Frustrating spins 1/2 on a singly bridged pair of triangles

All 6 sites have spin s = 1/2. H = Σ J Sᵢ·Sⱼ over 7 bonds:
J = 3 on 3–4
J = 1 on 1–2, 2–3, 4–5, 4–6
J = x on 1–3, 5–6
As x rises from 0, bound the first point x* at which the ground state's total spin changes.

Bounds are rounded outwards (lower ones down, upper ones up), and the intercepts and slopes of the states' lines are rounded up. Percentages come from the printed bounds.

Write H = A + xB. For x ≤ 0, Lieb–Mattis applies to the sublattices {1,3,5,6} and {2,4}, of spins 4×1/2 = 2 and 2×1/2 = 1, so S = 1. Let E be the lowest energy with S = 1, and F that of the other 3 sectors. Certified diagonalization (<0.1 s) gives, at x = 0:
S | multiplets | energy ≥ | slope ⟨B⟩ ≤
0 | 5 | −3.053 | −0.653
1 | 9 | −3.260 | 0.375
2 | 5 | −2.144 | 0.314
3 | 1 | 1.749 | 0.501

Split B into solvable pieces:
  S₁·S₃ ≥ −(1/2)×(1/2 + 1) = −0.75
  S₅·S₆ ≥ −(1/2)×(1/2 + 1) = −0.75
So B ≥ −0.75 − 0.75 = −1.5. By Weyl, F ≥ −3.053 − 1.5x while E's state at x = 0 gives E ≤ −3.259 + 0.375x, so x* ≥ 0.206/1.875 ≥ 0.109.

E and F are concave, so they lie above their chords and below their states' lines ⟨A⟩ + x⟨B⟩. The spin holds while one of E's lines is under F's chords, and has changed once one of F's lines is under E's chords. A coarse scan first finds the spin changed at x = 0.5, so start there.
x = 0.5: E ≥ −3.083 with line −3.247 + 0.329x, and F ≥ −3.39 (S = 0) with line −3.041 − 0.695x.
  −3.259 + 0.375x minus F's chord is −0.206 at 0 and 0.3185 at 0.5, so x* ≥ 0.5×0.206/0.5245 ≥ 0.196.
  S = 0's line from x = 0, −3.052 − 0.653x, minus E's chord is 0.208 at 0 and −0.2955 at 0.5, so x* ≤ 0.5×0.208/0.5035 ≤ 0.207.
x = 0.2: E ≥ −3.1861 with line −3.2577 + 0.3585x, and F ≥ −3.185 (S = 0) with line −3.0512 − 0.6685x.
  [0, 0.2] is safe: at worst, at 0.2, −3.186 < −3.185.
  −3.2577 + 0.3585x minus F's chord is −0.001 at 0.2 and 0.31155 at 0.5, so x* ≥ 0.2 + 0.3×0.001/0.31255 ≥ 0.2009.
  −3.0512 − 0.6685x minus E's chord is 0.0012 at 0.2 and −0.30245 at 0.5, so x* ≤ 0.2 + 0.3×0.0012/0.30365 ≤ 0.2012.

So 0.2009 ≤ x* ≤ 0.2012. The width is 0.15% of the lower end, and Weyl's bound reached 54% of that end. To first order in x, S = 0 would cross at (−3.053 + 3.26)/(0.375 + 0.653) ≈ 0.201. Classical spins start to cant near 0.500. Further diagonalization finds a ground state with S = 0 at x = 0.202, 0.5, 1, 1.5, 2, 3, 5 and 10.